Low levels of a sum of two powers, bounded by tangent power laws

In the continuum in three dimensions, H = −∇² + V(r) (ħ = 1, mass ½), with V(r) = r² − 0.2/r^(3/2). A level (n,ℓ) has n radial nodes and angular momentum ℓ. Bound (0,0), (0,1), (0,2), (1,1), (0,3), (1,2), (0,4), (2,1) and (1,3), with errors relative to each level's kinetic energy.

Bounds are rounded outwards (lower ones down, upper ones up). Errors and gaps come from the printed numbers.

Here V′ = 0.3/r^(5/2) + 2r is positive, and V″ = 2 − 0.75/r^(7/2). If V is a convex function of h(r), each tangent c + a h lies below V and bounds every level from below, by min–max. Concavity gives upper bounds. Any contact radius t is valid. The tables round the best t, and give the tangent's a and c, the level in the potential a h, and the bound that results. Errors are measured from the middle of the node count's intervals, in the last table.

For h = r², rV″ − V′ = −1.05/r^(5/2) is negative, so V is concave in h. Then a = 0.15/t^(7/2) + 1 and c = −0.35/t^(3/2). The oscillator gives E ≤ c + M√a, with M = 4n + 2ℓ + 3. This is best where t³V′ = 0.3√t + 2t⁴ equals 0.5M².
level | M | t | a | c | level of a h | upper | error
(0,0) | 3 | 1.2 | 1.0792 | −0.266 | 3.117 | 2.86 | 9.4%
(0,1) | 5 | 1.57 | 1.0309 | −0.1779 | 5.0767 | 4.899 | 1.5%
(0,2) | 7 | 1.86 | 1.0171 | −0.1380 | 7.0596 | 6.922 | 0.54%
(1,1) | 9 | 2.1 | 1.01118 | −0.1150 | 9.0502 | 8.936 | 1.4%
(0,3) | 9 | 2.1 | 1.01118 | −0.1150 | 9.0502 | 8.936 | 0.27%
(1,2) | 11 | 2.3 | 1.00813 | −0.1003 | 11.0446 | 10.945 | 0.67%
(0,4) | 11 | 2.3 | 1.008129 | −0.10034 | 11.04462 | 10.9443 | 0.14%
(2,1) | 13 | 2.5 | 1.00607 | −0.0885 | 13.0394 | 12.951 | 1.1%
(1,3) | 13 | 2.5 | 1.00607 | −0.0885 | 13.0394 | 12.951 | 0.37%

For h = −1/r^(3/2), rV″ + 5V′/2 = 7r is positive, so V is convex in h. Then a = 0.2 + 4t^(7/2)/3 and c = 7t²/3. By scaling, E ≥ c + ε a⁴, where ε is a node-count bound for −∇² − 1/r^(3/2).
level | ε | t | a | c | level of a h | lower | error
(0,0) | −0.29863 | 0.87 | 1.019 | 1.766 | −0.322 | 1.44 | 78%
(0,1) | −0.0026538 | 1.34 | 3.914 | 4.190 | −0.623 | 3.56 | 51%
(0,2) | −0.00019705 | 1.68 | 8.394 | 6.586 | −0.978 | 5.60 | 37%
(1,1) | −0.00043492 | 1.57 | 6.665 | 5.751 | −0.858 | 4.89 | 87%
(0,3) | −0.000032362 | 1.96 | 14.255 | 8.964 | −1.336 | 7.62 | 29%
(1,2) | −0.000055882 | 1.87 | 12.123 | 8.159 | −1.207 | 6.95 | 72%
(0,4) | −0.0000080925 | 2.2 | 21.26 | 11.293 | −1.653 | 9.64 | 23%
(2,1) | −0.00011355 | 1.76 | 9.843 | 7.228 | −1.066 | 6.16 | 103%
(1,3) | −0.000012278 | 2.1 | 18.094 | 10.290 | −1.316 | 8.97 | 61%

A validated node count gives the true levels. They are shown with the gap between the best bounds above, the uncertified kinetic energy and mean radius, and the local power 1 + rV″/V′ there:
level | E between | envelope gap | ⟨T⟩ | ⟨r⟩ | power
(0,0) | 2.708 and 2.709 | 88% | 1.62 | 1.08 | 1.64
(0,1) | 4.8601 and 4.8602 | 53% | 2.55 | 1.49 | 1.87
(0,2) | 6.9027 and 6.9028 | 37% | 3.54 | 1.80 | 1.93
(1,1) | 8.8709 and 8.8710 | 89% | 4.55 | 1.94 | 1.95
(0,3) | 8.9237 and 8.9238 | 29% | 4.53 | 2.06 | 1.96
(1,2) | 10.9080 and 10.9081 | 72% | 5.53 | 2.18 | 1.97
(0,4) | 10.93650 and 10.93651 | 24% | 5.52 | 2.29 | 1.97
(2,1) | 12.8783 and 12.8784 | 104% | 6.55 | 2.32 | 1.97
(1,3) | 12.9269 and 12.9270 | 61% | 6.53 | 2.40 | 1.98

Of the eight steps between these levels in order of energy, the envelopes prove (0,0) < (0,1) and (0,1) < (0,2). Concavity in r² itself (Baumgartner–Grosse–Martin) puts (1,1) below (0,3), (1,2) below (0,4) and (2,1) below (1,3), in fact by 0.053, 0.028 and 0.049.